A ground-state bootstrap for a spin-½ chain with XYY and ZX terms

Each site n ∈ ℤ has a spin ½, with Pauli matrices Xₙ, Yₙ, Zₙ, and

H = Σₙ [XₙYₙ₊₁Yₙ₊₂ − ZₙXₙ₊₁].

Without a trial state, bound ⟨ZₙXₙ₊₁⟩ and the energy per site, e, in every translation-invariant ground state.

Bounds are rounded outwards (lower ones down, upper ones up). Widths and percentages come from the printed bounds.

A ground state is stationary and no local operator A can lower its energy, so ⟨[H, A]⟩ = 0 and ⟨A†[H, A]⟩ ≥ 0. Here

[H, Xₙ] = 2i(−YₙXₙ₊₁ − Xₙ₋₂Yₙ₋₁Zₙ − Xₙ₋₁ZₙYₙ₊₁),
[H, Yₙ] = 2i(−Zₙ₋₁Zₙ + XₙXₙ₊₁ + ZₙYₙ₊₁Yₙ₊₂),
[H, Zₙ] = 2i(Zₙ₋₁Yₙ + Xₙ₋₂Yₙ₋₁Xₙ + Xₙ₋₁XₙYₙ₊₁ − YₙYₙ₊₁Yₙ₊₂).

A semidefinite program over locally translation-invariant density matrices on four spins gives only ⟨ZₙXₙ₊₁⟩ ≥ −0.708. Each line adds one equation, or the real part of one inequality, rescaled and with its strings translated to the origin. It was picked for its gain and brevity, from up to 12 violated ones tried at that step. Its value at the previous optimum and the program's new bound follow. Any last steps that gained almost nothing are left out.
- A = X₁ + 2iY₁X₂: ⟨13Z₁X₂ + 4X₁X₂Z₃ − 6X₁Y₂Y₃⟩ ≥ 4 (was −9.19), and now ⟨ZₙXₙ₊₁⟩ ≥ −0.083.
- A = 2Y₁ − iX₁X₂: ⟨5Z₁X₂ − 3X₁Y₂Y₃ − 2Y₁Z₂Y₃⟩ ≥ 2 (was 1.00), and now ⟨ZₙXₙ₊₁⟩ ≥ −0.028.

Starting afresh from e ≤ 1.334:
- A = X₁ + iY₁X₂: ⟨4Z₁X₂ + 2X₁X₂Z₃ − 3X₁Y₂Y₃⟩ ≥ 2 (was −6.00), and now e ≤ 0.001.
- A = X₁Y₂ − Y₁Z₂: ⟨2Z₁X₂ − 2X₁X₂Z₃ − 5X₁Y₂Y₃ − 2Z₁Y₃Y₄⟩ ≥ 0 (was −4.67), and now e ≤ −0.145.
- A = Y₂ + iZ₁Z₂: ⟨4Z₁X₂ − 3X₁Y₂Y₃ + 2Z₁Y₃Y₄⟩ ≥ 2 (was −0.61), and now e ≤ −0.349.
No short condition was found that clearly improves ⟨ZₙXₙ₊₁⟩ ≤ 0.708.

The state may be averaged over complex conjugation, which settles many equations. With the remaining ones that fit the window (for single strings A within it), and the inequalities of all A on k adjacent spins, the bounds are as follows. Widths are those of e, relative to the estimate |e| ≈ 1.07679 from the trial state below.

spins | k | equations | ⟨ZₙXₙ₊₁⟩ | e | width / |e| | time
3 | 1 | 2 | −0.501 to 0.708 | −1.708 to 0.001 | 159% | 0.06 s
4 | 2 | 8 | −0.001 to 0.708 | −1.334 to −0.422 | 85% | 0.1 s
5 | 3 | 32 | 0.375 to 0.652 | −1.1475 to −0.797 | 33% | 0.9 s
6 | 3 | 129 | 0.404 to 0.632 | −1.133 to −0.807 | 30% | 25 s

A matrix-product state of bond dimension 32 has ⟨ZₙXₙ₊₁⟩ = 0.6046 and proves e ≤ −1.07679. On five spins:

conditions | ⟨ZₙXₙ₊₁⟩
equations only | −0.657 to 0.657
equations, k = 1 | −0.286 to 0.657
equations, k = 2 | 0.116 to 0.657
equations, k = 3 | 0.375 to 0.652
e ≤ −1.07679 only | 0.516 to 0.661
equations, k = 3, e ≤ −1.07679 | 0.520 to 0.642

The interval from commutators, of width 0.277, is 1.9 times wider than the one from the trial energy, of width 0.145. On five spins positivity alone gives e ≥ −1.1745, and commutators raise that to −1.1475, closing about 28% of its gap to −1.07679. Without a trial state, the best bounds are 0.404 ≤ ⟨ZₙXₙ₊₁⟩ ≤ 0.632 and −1.133 ≤ e ≤ −0.807. They come from the first table's row for six spins. The programs' certificates are not printed.